Two-photon Rabi model: can a converged truncation be trusted?

A doublet (σz = ±1, σ₊ = σ₋† = |↑⟩⟨↓|) couples to an untruncated oscillator a. In units of a's quantum,
H = a†a + 10σz + 0.52(a² + a†²)(σ₊ + σ₋).
Among the states that H connects to |0,↓⟩ (no quanta), the lowest level seems to settle when a few are kept. Is that plateau the sector's ground energy?

Bounds are rounded outwards (lower ones down, upper ones up).

a²σ₊ annihilates |0,↓⟩, and a†²σ₊ and a†²σ₋ alternately generate |0,↓⟩, |2,↑⟩, |4,↓⟩, |6,↑⟩, |8,↓⟩, …. In this chain d(n) = ⟨n|H|n⟩ and β(n) = ⟨n−1|H|n⟩², counting sites from 0.
|4j,↓⟩: d(2j) = 4j − 10, β(2j) = 0.2704(4j)(4j−1).
|4j+2,↑⟩: d(2j+1) = (4j+2) + 10 = 4j + 12, β(2j+1) = 0.2704(4j+2)(4j+1).
Thus d = −10, 12, −6, 16, −2, 20, 2, 24, … and β = 0, 0.5408, 3.2448, 8.112, 15.1424, 24.336, 35.6928, 49.2128, ….

Cut after sites 1, 2, 3, 4, 6 and 8, the chain gives the upper bounds −10.02455441, −10.02548608, −10.02556747, −10.02557444, −10.02557540 and −10.02557542.

Further along, a flat wave of alternating sign has about this energy:
n | (d(n) + d(n+1))/2 | β(n+1) | β(n+2) | mean d minus both √β
2 | 5 | 8.112 | 15.1424 | −1.74
4 | 9 | 24.336 | 35.6928 | −1.91
10 | 21 | 124.9248 | 149.2608 | −2.39
20 | 41 | 465.6288 | 511.5968 | −3.20
40 | 81 | 1795.9968 | 1885.2288 | −4.80
100 | 201 | 10978.7808 | 11197.8048 | −9.60
200 | 401 | 43589.0208 | 44024.3648 | −17.6
400 | 801 | 173705.5008 | 174573.4848 | −33.6
1000 | 2001 | 1083222.9408 | 1085388.8448 | −81.6

Far out, d grows as 4j and √β as 2.08j. Put the amplitudes 1, −1, … on the 40 sites from n = 2j, which have 39 links between them. The energy is (Σd − 2Σ√β)/40:
j | Σd | Σ√β ≥ | energy ≤
20 | 4760 | 2423.43 | −2.1
100 | 17560 | 8913.05 | −6.6
200 | 33560 | 17025.05 | −12.2
400 | 65560 | 33249.05 | −23.4
2000 | 321560 | 163041.05 | −113.0
Its leading term is (4 − 78·2.08/40)j ≈ −0.0560j, which tends to −∞. So H has no lower bound in this sector, and −10.02557542 is not a ground-state energy.

Longer cuts give −10.02557542 after site 120, −14.21 after site 200 and −29 after site 400.